Seven quantum particles joined as a network of 11 bonds: bounds from springs

Seven distinguishable particles of mass 1 move in the three-dimensional continuum at zero total momentum. They are bonded along 12, 14, 15, 17, 24, 25, 26, 34, 35, 36, 67, and H = Σpᵢ²/2mᵢ + Σ_bonds v(r), with ħ = 1. Bound the ground-state energy E for v = √r and v = r^(3/2).

Bounds are rounded outwards (lower ones down, upper ones up), and the constants in their formulas in the safe direction. Percentages come from the printed numbers.

If the kinetic energy is at least Σap², with each p conjugate to its bond, then E is at least the sum of the lowest levels e(a) of ap² + v. The naive split divides each particle's 1/2m equally among its bonds. Any springs kr²/2 on the bonds give a split that wastes nothing: if their ground state has ⟨r²⟩ = (3/2)D on a bond, then a = kD²/2 and p = Σₗ⟨rₗ·r⟩pₗ/⟨r²⟩ (optimized Hall–Post). In the tables D, a and e are rounded down in turn, and sums count each bond of a row. For k = 1 the normal modes' z = ω² solve (z − 3)(z² − 8z + 14)(z³ − 11z² + 36z − 34) = 0, and are 1.66, 2.59, 3, 3.53, 5.41, 5.81, so Σω = ΣD ≈ 11.24.
bonds | naive a | D | a
12 | 1/8 + 1/8 = 1/4 | 0.914305 | 0.417976
14, 15 | 1/8 + 1/6 = 7/24 | 0.986067 | 0.486164
17 | 1/8 + 1/4 = 3/8 | 1.106459 | 0.612125
24, 25 | 1/8 + 1/6 = 7/24 | 0.977499 | 0.477752
26 | 1/8 + 1/6 = 7/24 | 1.013237 | 0.513324
34, 35 | 1/6 + 1/6 = 1/3 | 1.046915 | 0.548015
36 | 1/6 + 1/6 = 1/3 | 1.059808 | 0.561596
67 | 1/6 + 1/4 = 5/12 | 1.129224 | 0.637573

For v = √r, scaling gives e(a) ≥ 1.83339 a^(1/5). The best springs obey k ∝ 1/D^(3/4), solved by iteration (0.07 s) and rounded.
bond | naive e | e at k = 1 | tuned k | D | a | e
12 | 1.389 | 1.53987 | 1 | 0.93544 | 0.43752 | 1.55401
14 (×2) | 1.432 | 1.58712 | 0.94 | 1.02069 | 0.48964 | 1.58938
17 | 1.506 | 1.66196 | 0.83 | 1.20206 | 0.59965 | 1.65513
24 (×2) | 1.432 | 1.58159 | 0.95 | 1.00799 | 0.48262 | 1.58480
26 | 1.432 | 1.60447 | 0.91 | 1.06716 | 0.51816 | 1.60748
34 (×2) | 1.471 | 1.62559 | 0.88 | 1.10783 | 0.54000 | 1.62081
36 | 1.471 | 1.63357 | 0.87 | 1.13274 | 0.55814 | 1.63156
67 | 1.538 | 1.67556 | 0.81 | 1.23859 | 0.62131 | 1.66692
Summing over bonds gives E ≥ 16.006 (naive), 17.70403 (k = 1) and 17.70508 (tuned k). Parabolas α + 0.219 kr²/2 that touch v lie above it, so envelope theory gives Σα + (3/2)Σω ≤ 11.239 + 16.016 × √0.219, and E ≤ 18.735. A Gaussian with variances sD has ⟨H⟩ ≤ 4.0039/s + 13.813 s^(1/4), so E ≤ 17.785 at s = 1.13. Write it as exp(−ρ²/4s). Any function of this hyperradius ρ sees at most −0.88976∇² + 6.7770 √ρ in 18 dimensions, the operator that reproduces those terms, so E ≤ 17.769.
Thus 17.70508 ≤ E ≤ 17.769. Relative to the best upper bound, the three splits fall short by 9.9%, 0.37% and 0.36%, and the envelope misses by 5.4%. Tuning the springs closes 2% of the gap left at k = 1.

For v = r^(3/2), scaling gives e(a) ≥ 2.70809 a^(3/7). The best springs obey k ∝ 1/D^(1/4), solved by iteration (0.07 s) and rounded.
bond | naive e | e at k = 1 | tuned k | D | a | e
12 | 1.494 | 1.863371 | 1 | 0.921262 | 0.424361 | 1.875517
14 (×2) | 1.597 | 1.988049 | 0.98 | 0.997266 | 0.487324 | 1.990080
17 | 1.778 | 2.194364 | 0.95 | 1.132652 | 0.609377 | 2.190137
24 (×2) | 1.597 | 1.973233 | 0.98 | 0.988219 | 0.478522 | 1.974595
26 | 1.597 | 2.034909 | 0.97 | 1.029831 | 0.514367 | 2.036680
34 (×2) | 1.691 | 2.092748 | 0.96 | 1.066048 | 0.545500 | 2.088626
36 | 1.691 | 2.114819 | 0.96 | 1.081289 | 0.561209 | 2.114195
67 | 1.860 | 2.233007 | 0.94 | 1.160195 | 0.632644 | 2.225592
Summing over bonds gives E ≥ 18.190 (naive), 22.548530 (k = 1) and 22.548723 (tuned k). Parabolas α + 1.45 kr²/2 that touch v lie above it, so envelope theory gives Σα + (3/2)Σω ≤ 3.351 + 16.595 × √1.45, and E ≤ 23.335. A Gaussian with variances sD has ⟨H⟩ ≤ 4.14871/s + 24.3291 s^(3/4), so E ≤ 22.568 at s = 0.429. Functions of its hyperradius see at most −0.921936∇² + 2.81289 ρ^(3/2) in 18 dimensions, so E ≤ 22.563.
Thus 22.548723 ≤ E ≤ 22.563. Relative to the best upper bound, the three splits fall short by 19%, 0.064% and 0.063%, and the envelope misses by 3.4%. Tuning the springs closes 1% of the gap left at k = 1.